The spinless Salpeter equation for a particle of mass 1 in the Gaussian well

In the continuum in three dimensions (ħ = c = 1), H = √(p² + 1) + V(r), with V = −2.5e^(−0.1r²). Bound the lowest level E for ℓ = 0, 1 and 2. Gaps are relative to the binding energy below 1.

Bounds are rounded outwards (lower ones down, upper ones up). Gaps and other percentages come from the printed numbers.

Two local substitutes for the root give lower bounds. One is Herbst's inequality, which in the sector ℓ is |p| ≥ C/r with C = 2Γ(ℓ/2 + 1)²/Γ(ℓ/2 + ½)². It's applied after √(p² + 1) ≥ s|p| + √(1 − s²) for any s in [0, 1]. The other uses that the square root is operator monotone: for any φ(r), 1 + p² ≥ M = 1 + φ′ + (2ℓ + 2)φ/r − φ², so H ≥ V + √M if M ≥ 0. From above, the root lies below each tangent (1 + p² + μ²)/(2μ), which gives a Schrödinger operator, and Ritz's method can take it exactly in momentum space. All bounds are proved in interval arithmetic. Brackets show the gap to the best bound on the other side.

For ℓ = 0, where the binding energy is about 1.65 (uncertified):
- With C = 2/π and s = 0.57, V + 0.57C/r ≥ −1.903, with its minimum at r ≈ 0.92, and the mass adds about 0.822, so E ≥ −1.09 (27%).
- φ = 4r/(4 + r²) gives M = 1 + 12/(4 + r²) − 24r²/(4 + r²)² and E ≥ −0.76 (6.8%), tightest at r ≈ 1.5.
- φ = 2r/(4 + r²) + 8.4r/(25 + r²) gives M = 1 + 6/(4 + r²) + 25.2/(25 + r²) − 8r²/(4 + r²)² − 33.6r²/((25 + r²)(4 + r²)) − 87.36r²/(25 + r²)² and E ≥ −0.699 (3.1%), tightest at r ≈ 1.2.
- The best φ solves a Klein–Gordon problem: a validated node count shows 1 + p² ≥ max(−0.66 − V, 0)², so E ≥ −0.660 (0.75%).
- The nonrelativistic tangent μ = 1 adds 1 to the level of p²/2 + V, at most −1.5361, so E ≤ −0.536 (7.5%).
- The tangent μ = 1.44 adds about 1.0672 to the level of p²/2.88 + V, at most −1.6829, so E ≤ −0.615 (2.7%).
- The radial function e^(−1.2r) has ⟨V⟩ ≈ −2.0828 and ⟨p²⟩ = 1.44, so Jensen's inequality would put its kinetic term below 1.5621. Its momentum density, ∝ p²/(p² + 1.44)⁴, gives about 1.4793, so E ≤ −0.603 (3.5%).
- Polynomials of 4, 6 and 8 terms times e^(−2.5r) give E ≤ −0.64753, −0.64761 and −0.64762 (1.6 s).
So −0.660 ≤ E ≤ −0.64762, a gap of 0.75%. The last Ritz step gained under 0.1% of that.

For ℓ = 1, where the binding energy is about 1.17 (uncertified):
- With C = π/2 and s = 0.75, V + 0.75C/r ≥ −1.214, with its minimum at r ≈ 1.4, and the mass adds about 0.661, so E ≥ −0.56 (33%).
- φ = 5r/(4 + r²) gives M = 1 + 25/(4 + r²) − 35r²/(4 + r²)² and E ≥ −0.30 (11%), tightest at r ≈ 1.8.
- φ = 2.4r/(4 + r²) + 10r/(25 + r²) gives M = 1 + 12/(4 + r²) + 50/(25 + r²) − 10.56r²/(4 + r²)² − 48r²/((25 + r²)(4 + r²)) − 120r²/(25 + r²)² and E ≥ −0.224 (4.4%), tightest at r ≈ 1.6.
- The best φ gives E ≥ −0.1828 (0.84%).
- The nonrelativistic tangent μ = 1 adds 1 to the level of p²/2 + V, at most −0.96543, so E ≤ 0.0346 (19%).
- The tangent μ = 1.68 adds about 1.13762 to the level of p²/3.36 + V, at most −1.27260, so E ≤ −0.1349 (4.1%).
- The radial function r e^(−1.4r) has ⟨V⟩ ≈ −1.79223 and ⟨p²⟩ = 1.96, so Jensen's inequality would put its kinetic term below 1.72047. Its momentum density, ∝ p⁴/(p² + 1.96)⁶, gives about 1.64999, so E ≤ −0.1422 (3.5%).
- Polynomials of 4, 6 and 8 terms times r e^(−2r) give E ≤ −0.172275, −0.172995 and −0.173028 (1.3 s).
So −0.1828 ≤ E ≤ −0.173028, a gap of 0.84%. The last Ritz step gained 0.34% of that.

For ℓ = 2, where the binding energy is about 0.754 (uncertified):
- With C = 8/π and s = 0.82, V + 0.82C/r ≥ −0.6481, with its minimum at r ≈ 1.8, and the mass adds about 0.5724, so E ≥ −0.076 (43%).
- φ = 6r/(4 + r²) gives M = 1 + 42/(4 + r²) − 48r²/(4 + r²)² and E ≥ 0.123 (16%), tightest at r ≈ 2.1.
- φ = 2.6r/(4 + r²) + 11.6r/(25 + r²) gives M = 1 + 18.2/(4 + r²) + 81.2/(25 + r²) − 11.96r²/(4 + r²)² − 60.32r²/((25 + r²)(4 + r²)) − 157.76r²/(25 + r²)² and E ≥ 0.203 (5.7%), tightest at r ≈ 1.9.
- The best φ gives E ≥ 0.2388 (0.99%).
- The nonrelativistic tangent μ = 1 adds 1 to the level of p²/2 + V, at most −0.46184, so E ≤ 0.5382 (40%).
- The tangent μ = 1.87 adds about 1.20238 to the level of p²/3.74 + V, at most −0.91563, so E ≤ 0.2868 (6.4%).
- The radial function r² e^(−1.6r) has ⟨V⟩ ≈ −1.55404 and ⟨p²⟩ = 2.56, so Jensen's inequality would put its kinetic term below 1.88680. Its momentum density, ∝ p⁶/(p² + 2.56)⁸, gives about 1.82080, so E ≤ 0.2668 (3.7%).
- Polynomials of 4, 6 and 8 terms times r² e^(−2.5r) give E ≤ 0.246567, 0.246270 and 0.246268 (1.3 s).
So 0.2388 ≤ E ≤ 0.246268, a gap of 0.99%. The last Ritz step gained under 0.1% of that.

The step from ℓ = 0 to ℓ = 1 is therefore between 0.464 and 0.487.